Quantum bond vibrations in a C₁₈H₁₄⁻ skeleton with one five-membered ring, one six-membered ring and one seven-membered ring

In a Su–Schrieffer–Heeger model without Coulomb terms, 19 π electrons in all, each of spin ½, move on 18 carbon atoms, bonded along 1–2–3–4–5–6–7–8–3, 2–14–15–16–17–18–14, 4–13–12–11–10–9–5. The one-electron matrix h has −t on each of the 20 bonds, and each t is the coordinate of its own untruncated oscillator, with the potential (t − 1)²/κ and the quantum ω. In units of an unstrained bond's hopping, κ = 1 and ω = 0.1. Enclose the ground energy E, counted from the free oscillators' zero-point energy.

Bounds are rounded outwards (lower ones down, upper ones up), and both terms of a bond's energy are rounded so as to lower it. The tables' gaps come from the printed numbers.

At t = 1, det(x + h) = (x² + x − 1)(x¹⁶ − x¹⁵ − 18x¹⁴ + 17x¹³ + 128x¹² − 113x¹¹ − 462x¹⁰ + 375x⁹ + 905x⁸ − 654x⁷ − 955x⁶ + 575x⁵ + 508x⁴ − 219x³ − 119x² + 26x + 8). The occupied Hückel levels are −2.416, −2.147, −1.751, −1.541, −1.254, −1.149, −0.742, −0.618, −0.397, 0.210, the last singly, which before rounding give −23.821. A Lewis structure that doubles 2–14, 3–4, 5–9, 6–7, 10–11, 12–13, 15–16, 17–18, at t = 2, gives E ≤ −8·3 = −24.

At any geometry the electrons' energy is at least −tr|X| + μ, with X = h − μ, and tr|X| ≤ tr(A + XA⁻¹X)/2 for every matrix A > 0. That is quadratic in the t's, so H lies above a set of softened harmonic oscillators. For μ = 0 and a diagonal A, each atom adds −A/2. A bond gains −ct², with c the mean of 1/A on its two atoms, and its ground energy is −c/(1 − κc) + (ω/2)(√(1 − κc) − 1).
A = 2.5, as in McClelland's bound, gives E ≥ −18·1.25 − 20(0.6667 + 0.0113) = −36.06. Better, take A = 1.8 on the one atom with one bond, 2.4 on the twelve atoms with two bonds and 2.8 on the five atoms with three bonds:
one bond of type 1–3: c = 115/252, 1 − κc = 137/252, energy −0.8395 − 0.0132
nine bonds of type 2–2: c = 5/12, 1 − κc = 7/12, energy −0.7143 − 0.0119
six bonds of type 2–3: c = 65/168, 1 − κc = 103/168, energy −0.6311 − 0.0109
four bonds of type 3–3: c = 5/14, 1 − κc = 9/14, energy −0.5556 − 0.01
So E ≥ −(1·1.8 + 12·2.4 + 5·2.8)/2 − 1·0.8527 − 9·0.7262 − 6·0.642 − 4·0.5656 = −35.8029.

From above, relaxing the bonds to t = 1 + κp, with p the bond order, moves the levels to −3.75, −3.42, −2.84, −2.48, −2.07, −1.81, −1.26, −1.04, −0.77, 0.29, at an elastic cost of 7.406. From the unrounded levels, that determinant gives E ≤ −31.168, and mixing in states with one phonon and one electron–hole pair gives E ≤ −31.255 (20 ms). The tables give upper minus lower bound relative to the upper bound's gain over Hückel, here 7.434. The choice A = |X|, with μ at the Fermi level, makes the inequality exact at one geometry, but here μ lies on the half-filled level, so |X| is singular. The first two rows are worked above, and the last bound is a separate certificate with a full matrix A.
A | E ≥ | gap
a number | −36.06 | 65%
by number of bonds | −35.8029 | 61%
optimized (0.2 s) | −31.817 | 7.6%

The optimized A leaves frequencies of 0.10 to 0.80 times ω. Against the determinant it loses 0.649, 39% of that in the potential's minimum and 61% in zero-point energy, while the phonon admixture gains 0.087. Uncertified:
bonds | relaxed t | mean t in the lower bound
1–2 | 1.88 | 1.87
2–3 | 1.33 | 1.33
2–14 | 1.32 | 1.32
3–4 | 1.58 | 1.56
3–8 | 1.61 | 1.63
4–5 | 1.53 | 1.51
4–13 | 1.46 | 1.47
5–6 | 1.64 | 1.60
5–9 | 1.41 | 1.44
6–7 | 1.64 | 1.66
7–8 | 1.67 | 1.65
9–10 | 1.75 | 1.71
10–11 | 1.56 | 1.56
11–12 | 1.61 | 1.59
12–13 | 1.71 | 1.68
14–15, 14–18 | 1.61 | 1.60
15–16, 17–18 | 1.67 | 1.66
16–17 | 1.63 | 1.62

one change | range of relaxed t | E ≥, optimized A | E ≤ | gap
ω = 0.03 | as above | −31.538 | −31.196 | 4.6%
ω = 0.3 | as above | −32.567 | −31.400 | 15%
ω = 0.5 | as above | −33.249 | −31.522 | 22%
ω = 1 | as above | −34.800 | −31.763 | 38%
κ = 0.1 | 1.04 to 1.08 | −24.668 | −24.563 | 14%
κ = 0.2 | 1.07 to 1.16 | −25.472 | −25.305 | 11%
κ = 0.3 | 1.11 to 1.25 | −26.269 | −26.048 | 9.9%
κ = 1.2 | 1.37 to 2.07 | −33.412 | −32.747 | 7.5%
κ = 1.5 | 1.43 to 2.36 | −35.817 | −34.991 | 7.4%